Two strictly correlated electrons in a double dot

In the continuous plane, the density ρ is a sum of normalized Gaussians ∝ exp(−a|r − R|²) with centres R on the z axis: weight 1 with a = 1 at z = 0 and weight 1 with a = 2 at z = 2. At distance d the two electrons repel with 1/d. V is the least mean repulsion of any plan, a joint distribution of their positions with density ρ.

Bounds on V are rounded outwards (lower ones down, upper ones up). Percentages come from the printed numbers.

Let s be the distance from the z axis. Each electron has ⟨z⟩ = 1, a variance of 1.38 in z, and ⟨s²⟩ = 0.375. The mean d² is at most 4(1.38 + 0.375), which would need a fixed centre of mass. As 1/d is falling and convex in d², V ≥ 0.377, which misses by 10% of V (in percentages, the best upper bound below stands for V). Independent electrons would repel by 1.04 (uncertified).

Putting them on opposite sides of the axis keeps ρ and maximizes d² = (z − z′)² + (s + s′)², which leaves a transport problem in the half-plane of (z, s). On a mesh, a plan that pairs cells gives an upper bound. A bilinear Kantorovich potential with u(r) + u(r′) ≤ 1/d everywhere gives V ≥ ∫ρu. Both allow for the curvature of 1/d, at most 2/d³, inside the cells, and for the density beyond the mesh.
cells | V ≥ | V ≤ | gap/V | time
18×6 | 0.384 | 0.426 | 10% | 0.2 s
30×10 | 0.4124 | 0.4219 | 2.3% | 0.5 s
48×16 | 0.41785 | 0.42057 | 0.65% | 2 s
72×24 | 0.41908 | 0.42015 | 0.25% | 18 s
108×36 | 0.41951 | 0.41996 | 0.11% | 140 s

Moving the dots, with their shapes fixed (72×24 cells):
centres | V ≥ | V ≤
0, 0.5 | 0.6395 | 0.6422
0, 1 | 0.5731 | 0.5752
0, 3 | 0.3085 | 0.3091

The rest is uncertified, from the finest mesh. For an electron at a given z, the table has the density per unit length, the mean number to its left, its partner's mean position and distance, u on and off the axis, and half the Hartree potential on the axis, which an independent partner would give. Only the potentials' slopes are comparable.
z | per length | number to the left | partner's z | distance | u, s = 0 | u, s = 0.5 | ½v_H
−1 | 0.21 | 0.08 | 1.5 | 2.7 | 0.032 | 0.024 | 0.74
−0.5 | 0.44 | 0.24 | 1.8 | 2.5 | 0.108 | 0.096 | 0.99
0 | 0.56 | 0.50 | 2.1 | 2.4 | 0.193 | 0.175 | 1.15
0.5 | 0.45 | 0.76 | 2.3 | 2.2 | 0.287 | 0.261 | 1.15
1 | 0.32 | 0.94 | 2.5 | 2.2 | 0.390 | 0.344 | 1.16
1.5 | 0.54 | 1.14 | −0.4 | 2.5 | 0.365 | 0.336 | 1.38
2 | 0.81 | 1.50 | −0.1 | 2.4 | 0.292 | 0.269 | 1.53
2.5 | 0.49 | 1.84 | 0.4 | 2.3 | 0.205 | 0.186 | 1.20

The plan has a correlation coefficient of −0.63 along the axis and −0.75 across it. Its mean d² is 5.7970, against the limit of 7.02, and d has mean 2.3987 and spread 0.21. With 0.94 electrons below z = 1, both lie on one side of it with probability 0.06; the least possible is 0.06, and independence gives 0.50.